Error bounds on the N–O midpoint density in nitrate

Nitrate, NO₃⁻, is trigonal planar, in the yz plane with one bond along z. It has N–O = 1.25 Å. Ĥ is the Coulomb Hamiltonian of 24 electrons (8 more are frozen) in 14 orbitals: 3a₁′² 2e′⁴ 4a₁′² 1a₂″² 3e′⁴ 4e′⁴ 1e″⁴ 1a₂′² of Hartree–Fock (RHF) in aug-cc-pVDZ, and the lowest 2 of the 4 virtual combinations closest to the STO-3G space. Its rounded integrals define a finite-basis problem, not the continuum one. Energies are in mEh, with totals counted from E(RHF) = −278.975 Eh. The Fock levels are 3a₁′ −1409 (54% on O), 2e′ −1151 (71% on O), 4a₁′ −643 (86% on O), 1a₂″ −517 (51% on N), 3e′ −516 (78% on O), 4e′ −296 (99% on O), 1e″ −243 (100% on O), 1a₂′ −227 (100% on O), 2a₂″ 399 (51% on O) and 5a₁′ 770 (60% on O). Percentages are uncertified weights of orbitals on sets of like atoms and, below, of vectors in excitations i → a of the RHF determinant (only the largest are listed).

ψ is the lowest of 861 ¹A₁ states (in C₂v), and A is the N–O midpoint density, the density of all electrons halfway between those nuclei, averaged over the 3 such bonds (in a₀⁻³). Operators are projected on these states. Enclose ⟨A⟩ in ψ from the means E, a and standard deviations σ, Δ of Ĥ, A in trial states φ: the normalized Møller–Plesset wavefunctions through a given order. A sharp floor under the second level may be used. Bounds are rounded outwards. Widths are taken from the printed bounds; other table entries, intermediate steps and diagnostics use unrounded values.

As an exception, ratios quoted in the text come from the printed numbers. Bounds on sin θ are rounded up, and the worst-case cos θ down.

The one-electron matrix of A has the rounded eigenvalues 0 (×11), 0.0709, 0.087 (×2), and the frozen electrons add 0.0001. Filling the unrounded ones from either end with 12 pairs gives A₋ = 0.141 ≤ A ≤ A₊ = 0.49. Shell by shell, RHF gives 0.00008 (frozen electrons) + 2×0.05567 (3a₁′) + 4×0.04656 (2e′) + 2×0.01284 (4a₁′) + 4×0.02460 (3e′) + 4×0.01584 (4e′) ≈ 0.4851. The determinant's Δ² = 2×0.0116² (3a₁′ → 5a₁′) + 2×0.00558² (4a₁′ → 5a₁′) ≈ 0.0182², and its σ² = 346² is 15% 1e″² → 2a₂″², 11% 3e′ 1e″ → 2a₂″ 5a₁′ and 11% 3a₁′ 1a₂″ → 2a₂″ 5a₁′. The second ¹A₁ level (83% 1e″ → 2a₂″), rounded down, is β = 266. A verified Cholesky factorization of Ĥ − β plus a rank-one term proves that only ψ lies below it (this step needs the whole matrix, and is not timed below).

Write ψ = φ cos θ + χ sin θ, with χ ⊥ φ. Any admixture of levels above β adds to the spread of φ's energy, so (Temple, Eckart) tan θ ≤ σ/(β − E), which for order 1 is 112.8/(266 + 62.6): at worst, sin θ = 0.325 and cos θ = 0.9457. If B ⪰ 0 has mean b in φ, Cauchy–Schwarz gives ⟨B⟩ ≥ ⟨ψ|B|φ⟩²/b ≥ (b cos θ − Δ sin θ)²/b for a positive bracket (Weinhold). Here a = 0.4840 and Δ = 0.02082. For B = A − 0.141 the bracket is 0.3430×0.9457 − 0.02082×0.325 = 0.3176, so ⟨A⟩ ≥ 0.141 + 0.3176²/0.3430 ≈ 0.435. For B = 0.49 − A the bracket is 0.0060×0.9457 − 0.02082×0.325 = −0.0011, which adds nothing to A₊.

The same steps for each trial state, with the milliseconds taken to find it, give:
φ | dimension | ms | E | σ | a | Δ | sin θ ≤ | lower | upper
RHF | 1 | <0.1 | 0.0 | 346 | 0.4851 | 0.0182 | 0.794 | 0.251 | A₊
order 1 | 94 | 0.3 | −62.6 | 113 | 0.4840 | 0.0208 | 0.325 | 0.435 | A₊
order 2 | 861 | 0.6 | −68.9 | 38.1 | 0.4835 | 0.0217 | 0.113 | 0.474 | 0.488
order 3 | 861 | 0.8 | −69.7 | 15.4 | 0.4834 | 0.0220 | 0.0458 | 0.4806 | 0.4853
order 4 | 861 | 1 | −69.9 | 6.28 | 0.4834 | 0.0221 | 0.0187 | 0.4824 | 0.4842
order 6 | 861 | 2 | −69.9 | 1.08 | 0.48336 | 0.0221 | 0.00322 | 0.48321 | 0.48350
order 8 | 861 | 2 | −69.9 | 0.184 | 0.483355 | 0.0221 | 0.000548 | 0.483330 | 0.483380

The RHF value, 0.4850968, is first excluded by order 4, and order 8 proves that correlation in this space lowers ⟨A⟩ by 0.001716 to 0.001767 a₀⁻³. The width at order 8 is 2.9% of 0.00175, the distance from RHF's 0.48510 to the uncertified true 0.48335.

Diagonalization (uncertified) gives E₀ = −69.90 and ⟨A⟩ = 0.4833547, and locates the slack. For some of the trial states, the table compares the bound on sin θ that an exact E₀ would allow with the true value, and then shows what the error χ is made of and how much it changes ⟨A⟩:
φ | E − E₀ | Eckart's √((E − E₀)/(β − E₀)) | true sin θ | χ | unsigned cosine of χ and (A − a)φ | linear term, sin 2θ ⟨χ, Aφ⟩ | ⟨A⟩ − a
order 1 | 7.3 | 0.15 | 0.080 | 40% singles | 0.13 | −0.00043 | −0.00060
order 2 | 0.97 | 0.054 | 0.031 | 44% doubles | 0.096 | −0.00013 | −0.00015
order 3 | 0.16 | 0.022 | 0.012 | 33% doubles | 0.078 | −4.2×10⁻⁵ | −4.7×10⁻⁵
order 4 | 0.026 | 0.0089 | 0.0050 | 38% doubles | 0.063 | −1.4×10⁻⁵ | −1.5×10⁻⁵
order 6 | 0.00076 | 0.0016 | 0.00082 | 42% doubles | 0.039 | −1.4×10⁻⁶ | −1.4×10⁻⁶

At order 2, the bound on sin θ is 3.6 times the truth: it allows for an error only 336 above E₀, while the root-mean-square excitation is 1240.

With order 8's sin θ ≤ 0.000548, other observables are bounded too:
observable | range | RHF | a | Δ | lower | upper
electric field gradient at O, Σq(3x² − r²)/r⁵ over all other charges q, about that nucleus, averaged over the 3 such atoms (in a.u.) | [−3.77, 4.45] | −0.1701 | −0.0800 | 1.09 | −0.0812 | −0.0787
quadrupole moment Θ_xx, ½Σq(3x² − r²) over all charges q, about the centre of nuclear charge (in ea₀²) | [−6.6, 13.2] | 5.6243 | 5.3979 | 2.73 | 5.3948 | 5.4009

Varying N–O, with new orbitals, order 8 gives:
N–O | β − E | σ | sin θ ≤ | range | a | Δ | lower | upper
1.10 Å | 480 | 0.0596 | 0.000125 | [0.203, 0.709] | 0.702322 | 0.0255 | 0.702315 | 0.702329
1.25 Å | 336 | 0.184 | 0.000548 | [0.141, 0.49] | 0.483355 | 0.0221 | 0.483330 | 0.483380
1.50 Å | 190 | 1.09 | 0.00574 | [0.075, 0.269] | 0.26044 | 0.0175 | 0.26023 | 0.26065
1.70 Å | 149 | 4.19 | 0.0281 | [0.045, 0.166] | 0.1578 | 0.0128 | 0.1570 | 0.1586
2.00 Å | 189 | 4.32 | 0.0228 | [0.0215, 0.082] | 0.07706 | 0.00689 | 0.07671 | 0.07738

So ⟨A⟩ falls at each step from 1.10 Å to 2.00 Å.